Free energy of the four-state Potts ferromagnet on the bilayer kagome lattice with two types of bond

The infinite bilayer kagome lattice has sites A to F in each cell (x,y). With a bare letter meaning cell 0, the bonds of type 1 are the translates of A–C, A–C(−1,0), A–E, A–E(0,−1), B–D, B–D(−1,0), B–F, B–F(0,−1), C–E, C–E(1,−1), D–F and D–F(1,−1); those of type 2 are the translates of A–B, C–D and E–F. Each site has one of the colours a, b, c, d, and δᵢⱼ is 1 for equal colours and 0 otherwise. The Boltzmann weight has a factor (3/2)^δᵢⱼ for each bond of type 1 and (5/2)^δᵢⱼ for each bond of type 2. Z sums these weights on a box of N sites with free boundaries. Bound p = lim (ln Z)/N, which is −βf per site.

Bounds are rounded outwards (lower ones down, upper ones up). Gaps and percentages come from the printed numbers.

The best product state found is uniform. By Gibbs–Bogoliubov, p is at least any state's entropy plus its mean log weight, here ln 4 + (1/2) ln(3/2) + (1/8) ln(5/2), so p ≥ 1.7035.

Order the sites by y, then x, then letter, and write the weight as a product of one factor W per site, which depends on that site and on a few earlier ones, its shield. Summing over the last site turns its W into a number R(shield), and so on backwards, so each site multiplies Z by between min R and max R. Moving a positive factor from some sites in one W to their translates in another leaves p unchanged, and can make R more even. Each site is numbered 0, and its shield 1, 2, … is the first k of its list, but always includes those before the semicolon, with which it interacts.
A: C(−1,0), E(0,−1); D(−1,0), F(0,−1), E(1,−1), F(1,−1), E(−1,0)
B: A, D(−1,0), F(0,−1); F(1,−1), E(1,−1), F(−1,0), F(2,−1)
C: A, E(1,−1); B, F(1,−1), E(2,−1), F(2,−1), E(−1,0)
D: C, B, F(1,−1); A, E(1,−1), F(2,−1), E(2,−1)
E: C, A; D, B, E(−1,0), F(−1,0), E(2,−1)
F: E, D, B; F(−1,0), E(−1,0), F(2,−1), F(−2,0)
Shield states are listed up to permuting the colours.

With nothing moved, only the sites that interact with site 0 matter.
A: W = (3/2)^(δ₀₁ + δ₀₂), so R(aa) = 9/4 + 3 = 21/4, R(ab) = 2×3/2 + 2 = 5.
B: W = (3/2)^(δ₀₂ + δ₀₃) · (5/2)^δ₀₁, so R(aaa) = 45/8 + 3 = 69/8, R(aab) = R(aba) = 15/4 + 3/2 + 2 = 29/4, R(abb) = 5/2 + 9/4 + 2 = 27/4, R(abc) = 5/2 + 2×3/2 + 1 = 13/2.
C: W = (3/2)^(δ₀₁ + δ₀₂), so R(aa) = 9/4 + 3 = 21/4, R(ab) = 2×3/2 + 2 = 5.
D: W = (3/2)^(δ₀₂ + δ₀₃) · (5/2)^δ₀₁, so R(aaa) = 45/8 + 3 = 69/8, R(aab) = R(aba) = 15/4 + 3/2 + 2 = 29/4, R(abb) = 5/2 + 9/4 + 2 = 27/4, R(abc) = 5/2 + 2×3/2 + 1 = 13/2.
E: W = (3/2)^(δ₀₁ + δ₀₂), so R(aa) = 9/4 + 3 = 21/4, R(ab) = 2×3/2 + 2 = 5.
F: W = (3/2)^(δ₀₂ + δ₀₃) · (5/2)^δ₀₁, so R(aaa) = 45/8 + 3 = 69/8, R(aab) = R(aba) = 15/4 + 3/2 + 2 = 29/4, R(abb) = 5/2 + 9/4 + 2 = 27/4, R(abc) = 5/2 + 2×3/2 + 1 = 13/2.
Hence 5 × 13/2 × 5 × 13/2 × 5 × 13/2 ≤ e^(6p) ≤ 21/4 × 69/8 × 21/4 × 69/8 × 21/4 × 69/8, and 1.740 ≤ p ≤ 1.907.

At k = 3, move factors from 1,2 of A to 0,2 of C; 1,2 of B to 0,3 of A; 2,3 of B to 0,3 of D; 1,2 of D to 0,3 of C; 1,2 of E to 0,1 of C; 2,3 of F to 0,2 of D and 1,2 of F to 0,3 of E.
A: W = (3/2)^(δ₀₁ + δ₀₂) · (17/18)^δ₁₂ · (8/7)^δ₀₃, so R(aaa) = 17/7 + 3×17/18 = 221/42, R(aab) = 17/8 + 68/63 + 2×17/18 = 2567/504, R(aba) = R(abb) = 12/7 + 3/2 + 2 = 73/14, R(abc) = 2×3/2 + 8/7 + 1 = 36/7.
B: W = (3/2)^(δ₀₂ + δ₀₃) · (5/2)^δ₀₁ · (7/8)^δ₁₂ · (16/17)^δ₂₃, so R(aaa) = 315/68 + 3×14/17 = 483/68, R(aab) = 105/32 + 21/16 + 2×7/8 = 203/32, R(aba) = 15/4 + 3/2 + 2 = 29/4, R(abb) = 40/17 + 36/17 + 2×16/17 = 108/17, R(abc) = 5/2 + 2×3/2 + 1 = 13/2.
C: W = (3/2)^(δ₀₁ + δ₀₂) · (18/17)^(δ₀₁ + δ₀₂) · (8/7)^δ₀₃, so R(aaa) = 2.883 + 3 = 5.883, R(aab) = 2.522 + 1.143 + 2 = 5.665, R(aba) = R(abb) = 1.815 + 1.588 + 2 = 5.403, R(abc) = 2×1.588 + 1.143 + 1 = 5.319.
D: W = (3/2)^(δ₀₂ + δ₀₃) · (5/2)^δ₀₁ · (17/16)^(δ₀₂ + δ₀₃) · (7/8)^δ₁₂, so R(aaa) = 5.556 + 3×0.875 = 8.181, R(aab) = 3.486 + 1.395 + 2×0.875 = 6.631, R(aba) = 3.984 + 1.594 + 2 = 7.578, R(abb) = 2.500 + 2.540 + 2 = 7.040, R(abc) = 2.500 + 2×1.594 + 1 = 6.688.
E: W = (3/2)^(δ₀₁ + δ₀₂) · (17/18)^δ₁₂ · (8/7)^δ₀₃, so R(aaa) = 17/7 + 3×17/18 = 221/42, R(aab) = 17/8 + 68/63 + 2×17/18 = 2567/504, R(aba) = R(abb) = 12/7 + 3/2 + 2 = 73/14, R(abc) = 2×3/2 + 8/7 + 1 = 36/7.
F: W = (3/2)^(δ₀₂ + δ₀₃) · (5/2)^δ₀₁ · (16/17)^δ₂₃ · (7/8)^δ₁₂, so R(aaa) = 315/68 + 3×14/17 = 483/68, R(aab) = 105/32 + 21/16 + 2×7/8 = 203/32, R(aba) = 15/4 + 3/2 + 2 = 29/4, R(abb) = 40/17 + 36/17 + 2×16/17 = 108/17, R(abc) = 5/2 + 2×3/2 + 1 = 13/2.
Hence, rounding outwards, 2567/504 × 203/32 × 5.319 × 6.630 × 2567/504 × 203/32 ≤ e^(6p) ≤ 221/42 × 29/4 × 5.883 × 8.182 × 221/42 × 29/4, and 1.752 ≤ p ≤ 1.860.

Next, arbitrary moved factors are optimized for each side separately, the lower one by a local search. The upper bound is then the Markov entropy decomposition, which replaces the entropy per site by that of a site given its shield. Gaps are relative to Δ = p − 1.7036, the gain over uniformly random states, which is 0.0842 at the midpoint of the best bounds.
k | shield states | p ≥ | p ≤ | gap/Δ | time
2 | 21 | 1.748 | 1.880 | 157% | 0.09 s
3 | 30 | 1.762 | 1.841 | 94% | 0.09 s
4 | 90 | 1.781 | 1.801 | 24% | 0.1 s
5 | 306 | 1.7848 | 1.7934 | 10% | 0.2 s
6 | 1,122 | 1.7869 | 1.7889 | 2.4% | 0.7 s
7 | 4,290 | 1.7871 | 1.7884 | 1.5% | 5 s

The Bethe approximation, 1.7811, lies 7.1% of Δ below the best lower bound. At k = 5, the upper bound is 1.907 with nothing moved, no better with one-site factors, 1.7966 with pairs and 1.7934 with triples, as with all factors.

The local distribution that attains the k = 7 upper bound has, uncertified, ⟨δᵢⱼ⟩ = 0.361 on type 1 and ⟨δᵢⱼ⟩ = 0.475 on type 2, against 0.250 and 0.250 in the product state. With the weight (5/2)^(δᵢⱼ) changed to w^(δᵢⱼ), the bounds on p are these.
w | product state ≥ | k = 5 ≥ | k = 5 ≤
4/3 | 1.624 | 1.6638 | 1.6669
5/3 | 1.652 | 1.7011 | 1.7060
2 | 1.675 | 1.7361 | 1.7426
5/2 | 1.703 | 1.7848 | 1.7934
3 | 1.726 | 1.829 | 1.840
4 | 1.762 | 1.909 | 1.922
6 | 1.835 | 2.039 | 2.056